Weighted Anderson clusters for the spin-(1, ½, 1) Heisenberg trimerized chain

Each cell n ∈ ℤ has spins aₙ, bₙ and cₙ of lengths 1, ½ and 1 (ħ = 1), and

H = Σₙ [aₙ·bₙ + bₙ·cₙ − 1.5 cₙ·aₙ₊₁].

Bound the ground-state energy per cell, e, by sharing each coupling among its copies in a finite cluster, equally and then optimally.

Gaps and percentage ranges come from the printed, rounded bounds, and the ranges are rounded outwards (lower ends down, upper ends up).

If the translates of K add up to H, then e is at least K's lowest level. All bounds are verified and rounded outwards. On the consecutive sites a₁, b₁, c₁, a₂ (written a₁…a₂), equal shares give

K = a₁·b₁ + b₁·c₁ − (3/2) c₁·a₂.

For total spin 5/2, with a₁ + b₁ and a₁ + b₁ + c₁ of lengths (½, 3/2), (3/2, 3/2) or (3/2, 5/2), the matrix is [[−8/3, √5/3, 0], [√5/3, −13/30, −3√21/10], [0, −3√21/10, 8/5]]. The sectors of K begin at −1.865 for total spin ½ (4 multiplets), −2.554 for 3/2 (5), −2.9334 for 5/2 (3) and −0.5 for 7/2 (1). The lowest is a root of 4λ³ + 6λ² − 25λ − 24. So e ≥ −2.934.

On a₁…b₂, equal shares give

K = (1/2) (a₁·b₁ + a₂·b₂) + b₁·c₁ − (3/2) c₁·a₂.

The sectors of K begin at −2.505 for total spin 0 (4 multiplets), −2.712 for 1 (9), −2.9633 for 2 (8), −2.322 for 3 (4) and −0.5 for 4 (1). So e ≥ −2.964.

The lowest multiplet has ⟨a₁·b₁⟩ = −0.62 and ⟨a₂·b₂⟩ = −0.85. To first order, moving part of a positive coupling to a copy with a higher mean raises the level. Optimizing and rounding gives

K = 0.8 a₁·b₁ + 0.2 a₂·b₂ + b₁·c₁ − 1.5 c₁·a₂.

The sectors of K begin at −2.115 for total spin 0, −2.578 for 1, −2.925 for 2, −2.677 for 3 and −0.5 for 4. So e ≥ −2.925.

Matrix-product states of bond dimension χ give e ≤ −2.839 (χ = 2) and −2.860 (χ = 4 to 48). For 9 of the 19 clusters tried, picked by their results, the table has the lower bound with equal shares, that level's total spin, and the bound with optimized shares. A gap is the distance to −2.860 as a fraction of |e| ≈ 2.860.

cluster | spins | states | equal shares | total spin | gap | optimized | gap | time
a₁…a₂ | 4 | 54 | −2.934 | 5/2 | 2.6% | −2.934 | 2.6% | 0.01 s
c₁…a₃ | 5 | 162 | −2.904 | 7/2 | 1.5% | −2.904 | 1.5% | 0.01 s
a₁…c₂ | 6 | 324 | −2.915 | 3 | 1.9% | −2.892 | 1.1% | 0.04 s
b₁…b₃ | 7 | 648 | −3.009 | 5/2 | 5.2% | −2.900 | 1.4% | 0.07 s
a₁…a₃ | 7 | 972 | −2.897 | 4 | 1.3% | −2.885 | 0.87% | 0.09 s
c₁…c₃ | 7 | 972 | −2.897 | 4 | 1.3% | −2.885 | 0.87% | 0.09 s
c₁…a₄ | 8 | 2916 | −2.887 | 5 | 0.94% | −2.881 | 0.73% | 0.1 s
a₁…c₃ | 9 | 5832 | −2.893 | 9/2 | 1.2% | −2.875 | 0.52% | 0.4 s
a₁…a₄ | 10 | 17496 | −2.885 | 11/2 | 0.87% | −2.873 | 0.45% | 3 s

So −2.873 ≤ e ≤ −2.860. The lower bound comes from the row a₁…a₄, whose shares are listed below. Optimized, c₁…a₄ already beats the −2.885 of ten spins with equal shares. The cluster b₁…b₃, which cuts a₁·b₁ on the left and b₃·c₃ on the right, leaves an optimized gap of 0.040, which is 1.6 times the 0.025 of a₁…a₃, which cuts c₀·a₁ on the left and a₃·b₃ on the right. On c₁…a₄ optimizing gains 0.006. With the rest kept equal, reweighting aₙ·bₙ and bₙ·cₙ alone recovers 0.3% of the unrounded gain; cₙ·aₙ₊₁ alone, 66% (separate gains need not add up).

On a₁…a₄, the rounded shares below, listed from left to right, prove e ≥ −2.873. At the optimum, some state of the lowest level gives all copies of a term one mean. The means are uncertified.

term | copies' means at equal shares | new shares | common mean at the optimum | trial state
aₙ·bₙ | −0.81, −0.71, −0.71 | 0.14, 0.53, 0.33 | −0.722 | −0.714
bₙ·cₙ | −0.65, −0.71, −0.71 | 0.22, 0.53, 0.25 | −0.711 | −0.714
cₙ·aₙ₊₁ | 0.96, 0.96, 0.98 | −0.62, −0.73, −0.15 | 0.960 | 0.955

The classical energy is −2.5, so fluctuations deepen it by 14.4 to 15.0%. Linear spin-wave theory gives −2.8353, above [−2.873, −2.860].

With coupling J on cₙ·aₙ₊₁, the cluster a₁…b₂ has these rounded best shares. The upper bounds use χ ≤ 16.

J | equal-share bound | shares of aₙ·bₙ | e ≥ | e ≤
−0.375 | −1.941 | 1, 0 | −1.847 | −1.818
−0.75 | −2.265 | 1, 0 | −2.204 | −2.155
−2.25 | −3.689 | 0.75, 0.25 | −3.661 | −3.583
−3 | −4.423 | 0.75, 0.25 | −4.401 | −4.316